A Delsarte–Yudin test of an eigenspace embedding of the Schläfli graph as a ground state of exp(−r²) on S⁵

N = 27 classical particles lie on the unit sphere in ℝ⁶, and r is the chord between two. The energy E sums exp(−r²) over all 351 pairs, and E₀ is its minimum. The candidate is the vertices of the Schläfli graph, which is distance-regular with intersection array {16, 5; 1, 8}, projected on the eigenspace 4 of its adjacency matrix and normalized.

Bounds are rounded outwards (lower ones down, upper ones up).

A vertex has 16, 10 others at graph distances 1, 2. The eigenvalue equation for the inner products t_i at distance i reads 16t₁ = 4, 1 + 10t₁ + 5t₂ = 4t₁, so they are 1/4, −1/2. Their squares sum to 9/2 over all vertices, which confirms the dimension 27/(9/2) = 6.

With t = x·y = 1 − r²/2, a pair has f(t) = exp(2t − 2). The zonal polynomials of S⁵ are P₁ = t, P₂ = (6t² − 1)/5, P₃ = (8t³ − 3t)/5, P₄ = (80t⁴ − 48t² + 3)/35, P₅ = (24t⁵ − 20t³ + 3t)/7, … Decimals are calculated from unrounded values, and then rounded.
t | partners n | f | P₂ | P₃ | P₄ | P₅
−1/2 | 10 | 0.049787068 | 1/10 | 1/10 | −4/35 | 1/28
1/4 | 16 | 0.22313016 | −1/8 | −1/8 | 1/112 | 59/896
So E/N = ½ Σ n f = 2.0339766. The candidate's structure factors S_k = 1 + Σ n P_k are S₁ = 0, S₂ = 0, S₃ = 0, S₄ = 0, S₅ = 135/56, so it's a 4-design. Any configuration's S_k are sums of squares, and for h = Σ c_k P_k,
2E/N = 27c₀ − h(1) + Σ n (f − h) + Σ_(k≥1) c_k S_k.
A bound needs h ≤ f and c₁, c₂, … ≥ 0.

Equality needs h to touch f at each of the candidate's values of t, tangentially. That takes degree 3, which the design's strength covers. The divided differences of f at −1/2, −1/2, 1/4, 1/4 are
order 0: 0.049787068, 0.049787068, 0.22313016, 0.22313016
order 1: 0.099574137, 0.23112412, 0.44626032
order 2: 0.17539998, 0.28684826
order 3: 0.14859771
Newton's products expand as
t + 1/2 = 1/2 + P₁
(t + 1/2)² = 5/12 + P₁ + (5/6) P₂
(t + 1/2)²(t − 1/4) = 1/16 + (3/8) P₁ + (5/8) P₂ + (5/8) P₃
So h = 0.18194482 + 0.33069826 P₁ + 0.23904022 P₂ + 0.092873569 P₃. The slack f − h = (t + 1/2)²(t − 1/4)² f⁽⁴⁾(ξ)/24 is nonnegative, like every derivative of f.

Hence E₀/N ≥ (27c₀ − h(1))/2 ≈ (27 × 0.18194482 − 0.84455687)/2. Both slack sums vanish exactly on the candidate, so it is a ground state, and 2.033976 ≤ E₀/N ≤ 2.033977. Newton's products have no negative coefficient on P₁, P₂, …, so the proof works for every f with nonnegative derivatives: the candidate is universally optimal in Cohn and Kumar's sense.

Lower degrees give 1.62 (degree 1, contacts at −0.038) and 1.90 (degree 2, contacts at −1, 0.1).